Bounds on ground-state correlations in the Kondo–Heisenberg model on the diamond chain with flux π at n = 1

Spin-½ electrons move on an infinite one-dimensional lattice with sites A, B and C in each cell. Each site i also has a localized spin ½, labelled i′. Each cell's bonds, with the far end's cell offset in brackets, are A–B, A–C, B–A(1), with t = 1; C–A(1), with t = −1. Coordination numbers are 4 for A, and 2 for B and C.

  H = Σ_bonds [−t T_ij + J′ S_i′·S_j′] + Σ_sites J_K S_i·S_i′,

with T_ij = Σ_σ (c†_iσ c_jσ + h.c.), q_i = n_i − 1 and S_i the spin at i. Here J′ = 0.2 and J_K = −2. There is n = 1 electron per site, and e is the ground-state energy per site. What can be proved about ⟨S(A0)·S(A0′)⟩ and ⟨q(B0)²⟩ and about other local means, in any ground state averaged over the translations and point symmetries of H? Sites are named by position, so B1 is site B of cell 1.

Bounds and proved ranges are rounded outwards (lower ends down, upper ends up). Percentages and ratios come from the printed numbers.

Averaging also over spin rotations and the particle–hole symmetry changes none of the means bounded here. The state's expectation values (moments) have the given density, and obey four more kinds of constraint. Minimizing and maximizing a mean over all symmetric moments that do so is a semidefinite program, whose dual certifies the range. Symmetries may change signs of c, so within a type a hopping on a bond of opposite t counts with a minus sign.

Positivity: ⟨O†O⟩ ≥ 0 for every O on one bond, and for all linear combinations of the following. Operators are taken from windows: those of radius 0 to 3, counted in bonds, around the site A0 hold 1, 5, 7 and 11 sites. The largest supplies c_i; {b_i, S_i′ c_i}. That of radius 1 supplies S_i; {n_i, n_i², S_i S_i′}; c_i c_i; c†_i c_j; c_i c_j; q_i c_j; S_i c_j; c†_i c_j c_j; S_i S_j; c†_i c_j c_k. Here a pair i, j is a bond; a triple i, j, k is any three connected sites; b_iσ = (2n_i,−σ − 1)c_iσ. Adjoints and all spin components are included, and an index may be primed. These involve 524 moments and give e ≥ −1.6925.

Energy: a ground state lies below every trial state. Uncorrelated sites, filled at random so as to minimize just the on-site terms, have energy −0.5. A Fermi sea among frozen local spins (a net spin of 0.33 per site) gives e ≤ −1.6077. Matrix-product states of bond dimension 16, 40 and 100 give e ≤ −1.6189, −1.6458 and −1.6472, the last with Sᶻ = 1 per cell. So the moments' energy is held below −1.6472.

Stationarity: ⟨[H, O]⟩ = 0 for every number-conserving O. A search among O of low degree gave 13 independent equations with no new moments, raising the bound to −1.6922.

Stability: the state is a ground state of H − μN for some chemical potential μ, so ⟨O†[H − μN, O]⟩ ≥ 0. This is imposed for linear combinations of one-site operators from the window of radius 1. Particle–hole symmetry allows μ = 0, so they may add or remove particles. For Hermitian O it is the sum rule ⟨[O, [H, O]]⟩ ≥ 0:
  O = q(A0) gives 4⟨T(A0,B0)⟩ ≥ 0;
  O = Sᶻ(A0) gives (4/3)⟨S(A0)·S(A0′)⟩ + ⟨T(A0,B0)⟩ ≥ 0.

The table has the proved ranges as constraints are added, and then as some are weakened again.
constraints | ⟨S(A0)·S(A0′)⟩ | ⟨q(B0)²⟩ | seconds
single bonds and energy | −0.4700 to 0.2369 | 0.046 to 0.921 | 0.1
positivity and energy | −0.0006 to 0.1425 | 0.182 to 0.423 | 4
+ stationarity | 0.0548 to 0.0992 | 0.226 to 0.415 | 4
+ stability | 0.0606 to 0.0990 | 0.227 to 0.415 | 4
all four, with the mean-field ceiling −1.6077 | 0.0514 to 0.1032 | 0.218 to 0.532 | 4
no energy ceiling | 0.0358 to 0.1113 | 0.209 to 0.721 | 4
no energy ceiling and no stability | −0.6196 to 0.2500 | 0.000 to 1.000 | 3
For ⟨S(A0)·S(A0′)⟩, stationarity narrows the range by 69%, and stability then narrows it by 14%. With no ceiling it is 2.0 times as wide, and there stability cuts 91% of the range. For ⟨q(B0)²⟩, stationarity narrows the range by 22%. With no ceiling it is 2.7 times as wide, and there stability cuts 49% of the range.

With all constraints, and P_ij = c†_i↑ c†_i↓ c_j↓ c_j↑ + h.c., the proved ranges are these, beside uncertified values.
mean | bonds apart | proved range | best trial state | mean field
⟨q(B0)²⟩ | 0 | 0.227 to 0.415 | 0.310 | 0.307
⟨q(A0)²⟩ | 0 | 0.437 to 0.495 | 0.465 | 0.471
⟨T(A0,B0)⟩ | 1 | 0.924 to 0.981 | 0.966 | 0.970
⟨S(A0)·S(A0′)⟩ | 0 | 0.0606 to 0.0990 | 0.0845 | 0.0606
⟨S(B0)·S(B0′)⟩ | 0 | 0.139 to 0.191 | 0.159 | 0.155
⟨S(A0′)·S(B0′)⟩ | 1 | −0.398 to −0.219 | −0.338 | −0.250
⟨S(A0)·S(B0)⟩ | 1 | −0.172 to −0.080 | −0.125 | −0.126
⟨S(B0)·S(C1)⟩ | 2 | −0.269 to 0.185 | 0.094 | 0.101
⟨S(B0′)·S(B1′)⟩ | 2 | −0.357 to 0.250 | 0.229 | 0.250
⟨q(A0) q(B0)⟩ | 1 | −0.165 to −0.062 | −0.116 | −0.118
⟨q(B0) q(C1)⟩ | 2 | −0.260 to 0.222 | −0.019 | −0.018
⟨q(B0) q(C0)⟩ | 2 | −0.229 to 0.218 | −0.003 | 0.000
⟨P(A0,B0)⟩ | 1 | 0.065 to 0.155 | 0.116 | 0.118

The sign of the spin correlation is antiferromagnetic for ⟨S(A0′)·S(B0′)⟩ and ⟨S(A0)·S(B0)⟩, and ferromagnetic for ⟨S(A0)·S(A0′)⟩ and ⟨S(B0)·S(B0′)⟩, and left open for ⟨S(B0)·S(C1)⟩ and ⟨S(B0′)·S(B1′)⟩. The ranges prove, for instance, ⟨q(A0)²⟩ > ⟨q(B0)²⟩, ⟨S(B0)·S(B0′)⟩ > ⟨S(A0)·S(A0′)⟩ and ⟨S(A0)·S(B0)⟩ > ⟨S(A0′)·S(B0′)⟩. The energy itself is known to 3.9% of the 1.1472 gained over the uncorrelated sites: −1.6922 ≤ e ≤ −1.6472.